An electron and a repulsive charge in a spherical cavity with a harmonic potential and a Robin wall: local-energy bounds

In effective atomic units, H = −½∇² + 1/r + 0.125r² acts in the 3D continuum region r < 2, with ∂ψ/∂r = −0.25ψ at r = 2. Bound E, the lowest level with ℓ = 3, from both sides. Levels are counted within that sector.

Bounds, including intermediate ones, are rounded outwards (lower ones down, upper ones up). Gaps and shortfalls come from the printed numbers.

Since 1/r + 0.125r² ≥ 0.944, and the lowest level without it is at least 2.834, E ≥ 3.778.

Put r = 2x and write the radial function as r³ f(x). On 0 < x < 1,
  Hf = [−x f″ − 8f′ + (4 + 4x³)f]/(8x).
The boundary condition is f′(1) = −(7/2)f(1). If f > 0 inside, E lies between the extremes of the local energy e = Hf/f (Barta). For e to stay finite, f needs f′(0) = ½f(0) (the cusp).

For f = a₀ + a₁x + a₂x² that means a₀ − 2a₁ = 0 and 7a₀ + 9a₁ + 11a₂ = 0, so f = 22 + 11x − 23x². Then e = (229 − 46x + 44x² + 22x³ − 46x⁴)/(88 + 44x − 92x²), which is least near x = 0.28 and greatest at x = 1, so 2.36 ≤ E ≤ 5.075.

Degree 3 allows:
  f = 6 + 3x − 11x² + 4x³,
  f′ = 3 − 22x + 12x²,
  f″ = −22 + 24x,
  8x·Hf = 210x − 164x² + 40x³ + 12x⁴ − 44x⁵ + 16x⁶,
  e = (105 − 82x + 20x² + 6x³ − 22x⁴ + 8x⁵)/(24 + 12x − 44x² + 16x³).
Expand both polynomials in x^j(1 − x)^(5 − j):
j | numerator | denominator | ratio
0 | 105 | 24 | 4.38
1 | 443 | 132 | 3.36
2 | 742 | 244 | 3.04
3 | 624 | 196 | 3.18
4 | 247 | 68 | 3.63
5 | 35 | 8 | 4.38
The denominators are positive, so f has no other zero and e is a weighted mean of the ratios. Rows 2 and 0 prove 3.04 ≤ E ≤ 4.38.

Degree 5 does better:
  f = 14 + 7x − 22x² − 10x³ + 22x⁴ − 7x⁵,
  f′ = 7 − 44x − 30x² + 88x³ − 35x⁴,
  f″ = −44 − 60x + 264x² − 140x³,
  8x·Hf = 424x + 212x² − 952x³ + 536x⁴ − 116x⁵ − 40x⁶ + 88x⁷ − 28x⁸,
  e = (106 + 53x − 238x² + 134x³ − 29x⁴ − 10x⁵ + 22x⁶ − 7x⁷)/(28 + 14x − 44x² − 20x³ + 44x⁴ − 14x⁵).
Expand both polynomials in x^j(1 − x)^(7 − j):
j | numerator | denominator | ratio
0 | 106 | 28 | 3.786
1 | 795 | 210 | 3.786
2 | 2306 | 628 | 3.672
3 | 3449 | 950 | 3.631
4 | 2897 | 784 | 3.695
5 | 1348 | 356 | 3.787
6 | 321 | 84 | 3.821
7 | 31 | 8 | 3.875
Rows 3 and 7, rounded outwards, prove 3.630 ≤ E ≤ 3.875. Subdivision sharpens that to 3.689 ≤ E ≤ 3.875, with e least near x = 0.44.

The next level in the sector is Δ ≈ 6.62 higher. Polynomials fitted to flatten e about a numerical solution's energy, checked exactly, give:
degree | lower | upper | gap/Δ | seconds
4 | 3.55 | 4.01 | 0.069 | 0.007
6 | 3.795 | 3.815 | 0.0030 | 0.01
8 | 3.80492 | 3.80542 | 7.6e-5 | 0.01
10 | 3.8051659 | 3.8051752 | 1.4e-6 | 0.02
13 | 3.805170535 | 3.805170546 | 1.7e-9 | 0.02

At E ≈ 3.805 the eigenfunction's series begins 1 + 0.5x − 1.58x² − 0.718x³ + 1.12x⁴ + 0.472x⁵, and f/14 begins 1 + 0.5x − 1.57x² − 0.714x³ + 1.57x⁴ − 0.5x⁵. The printed f of degree 5 has ⟨r⟩ ≈ 1.694, against 1.691 for the eigenfunction (both uncertified). Its bounds are 0.028 Δ apart, while its mean energy is only 4.6e-5 Δ above E (from unrounded values). The comparison bound falls short of the best upper bound by 0.0041 Δ (potential's minimum).

The sector's lowest level of H + gr² is concave in g, with slope ⟨r²⟩. Local-energy bounds put it above 3.834314 at g = 0.01, above 3.776011 at g = −0.01 and below 3.805171 at g = 0. The two chords give 2.9143 ≤ ⟨r²⟩ ≤ 2.9160.